11 repelling beads joined by 10 springs into a star with arms of 1, 1, 1, 2, 2 and 3 springs

Classical beads a to k move in a plane. Each of the springs ab, bc, cd, ce, cf, cg, ci, gh, ij, jk has the energy r²/2, and each of the 55 pairs of beads adds −ln r, r being their distance. Springs can cross. Enclose the lowest energy E₀.

Bounds are rounded outwards (lower ones down, upper ones up), the best c down, and energies in other dimensions up. Unless stated otherwise, gaps come from the printed bounds, and shares of the gap are rounded so that they add up.

For any w > 0, −ln r ≥ m(w) − wr²/2 with m = (1 + ln w)/2, and equality at w = 1/r². Giving each pair a weight w leaves Σ m(w) plus a quadratic form in the positions, with the matrix Ω = L − L(w), where L is the springs' graph Laplacian and L(w) that of the weights. So Ω ⪰ 0 proves E₀ ≥ Σ m(w).

Equal weights. The degrees are 1, 2, 6, 1, 1, 1, 2, 1, 2, 2, 1, and det(λ − L) = λ(λ − 1)²(λ² − 3λ + 1)(λ⁶ − 15λ⁵ + 78λ⁴ − 181λ³ + 192λ² − 83λ + 11). Its lowest nonzero root, 0.2338, must cover the eigenvalue 11w of L(w), so w = 0.02125 (rounded down) and E₀ ≥ −78.42.

Paths. There are 10, 19, 16, 8, 2 pairs at graph distances D = 1, 2, 3, 4, 5. Try w = c/D². By Cauchy–Schwarz a pair's r² is at most D times the sum of r² along a shortest path, so it loads each spring there by c/D, shared equally among such paths. The loads, divided by c, are
ci: 1 + 6/2 + 8/3 + 7/4 + 2/5 = 8.8167
bc cg: 1 + 6/2 + 7/3 + 3/4 + 1/5 = 7.2833
ij: 1 + 2/2 + 6/3 + 7/4 + 2/5 = 6.15
cd ce cf: 1 + 5/2 + 3/3 + 1/4 = 4.75
ab gh: 1 + 1/2 + 5/3 + 2/4 + 1/5 = 3.8667
jk: 1 + 1/2 + 1/3 + 5/4 + 2/5 = 3.4833
Loads up to 1 keep Ω ⪰ 0, so c ≈ 0.1134. The unrounded c gives m ≈ −0.5883, −1.2815, −1.6869, −1.9746, −2.1978 and E₀ ≥ −77.42. Testing Ω directly allows c = 0.179, for −64.87.

Free weights. E is convex in the Gram matrix of the beads, so its minimum in 10 dimensions is easy to find, and its unrounded distances give the best w, here rounded down.
pairs | D | r | w | m | r in 2D
ab gh | 1 | 1.833 | 0.297 | −0.1070 | 1.85
bc cg | 1 | 2.963 | 0.113 | −0.5902 | 3.10
cd ce cf | 1 | 1.788 | 0.312 | −0.0824 | 1.52–1.55
ci | 1 | 3.434 | 0.0847 | −0.7343 | 3.52
ij | 1 | 2.546 | 0.154 | −0.4354 | 2.56
jk | 1 | 1.693 | 0.348 | −0.0278 | 1.69
ac ch | 2 | 4.795 | 0.0434 | −1.0686 | 4.95
bd be bf dg eg fg | 2 | 3.530 | 0.0802 | −0.7616 | 2.55–4.64
bg | 2 | 4.742 | 0.0444 | −1.0573 | 5.07
bi gi | 2 | 5.638 | 0.0314 | −1.2305 | 5.88
cj | 2 | 5.980 | 0.0279 | −1.2896 | 6.08
de df ef | 2 | 2.939 | 0.115 | −0.5814 | 2.64–2.73
di ei fi | 2 | 3.950 | 0.064 | −0.8744 | 3.10–5.04
ik | 2 | 4.239 | 0.0556 | −0.9448 | 4.25
ad ae af dh eh fh | 3 | 5.191 | 0.0371 | −1.1471 | 4.26–6.49
ag bh | 3 | 6.301 | 0.0251 | −1.3424 | 6.66
ai hi | 3 | 7.285 | 0.0188 | −1.4869 | 7.56
bj gj | 3 | 8.007 | 0.0155 | −1.5835 | 8.26
ck | 3 | 7.673 | 0.0169 | −1.5402 | 7.78
dj ej fj | 3 | 6.324 | 0.025 | −1.3444 | 5.52–7.60
ah | 4 | 7.664 | 0.017 | −1.5373 | 8.07
aj hj | 4 | 9.521 | 0.011 | −1.7549 | 9.81
bk gk | 4 | 9.632 | 0.0107 | −1.7688 | 9.89
dk ek fk | 4 | 7.962 | 0.0157 | −1.5770 | 7.17–9.29
ak hk | 5 | 11.083 | 0.00814 | −1.9055 | 11.38
Ω has the diagonal 0.468, 1.222, 4.622, 0.119, 0.119, 0.119, 1.222, 0.468, 1.413, 1.342, 0.495, and exact elimination finds only the positive pivots 0.468, 0.167, 0.570, 0.004, 0.004, 0.004, 0.736, 0.001, 0.199, 0.02. So E₀ ≥ −58.08. Weights of 14 digits (<0.01 s) give −58.01, and with the best of 150 descents in 2D,
−58.01 ≤ E₀ ≤ −56.90.

Relative to the spring energy, which the virial theorem fixes at 27.5, the gap is 78% with equal weights, 75% with paths, 29% with the best c and 4.0% with free weights. The relaxed optimum spans 5 dimensions (numerically), with Σx² = 121, 40.6, 4.32, 4.32, 3.19 along its principal axes. The trial has Σx² = 130, 49.2. Of the gap, from unrounded values, 0.3% is the quadratic form Ω, and the tangents lose 99.7%, led by the rows of bd (41.6%), ad (20.6%) and di (15.5%). The best energies found in 1D (−49.89) and in 3D (−57.63) obey the same bound.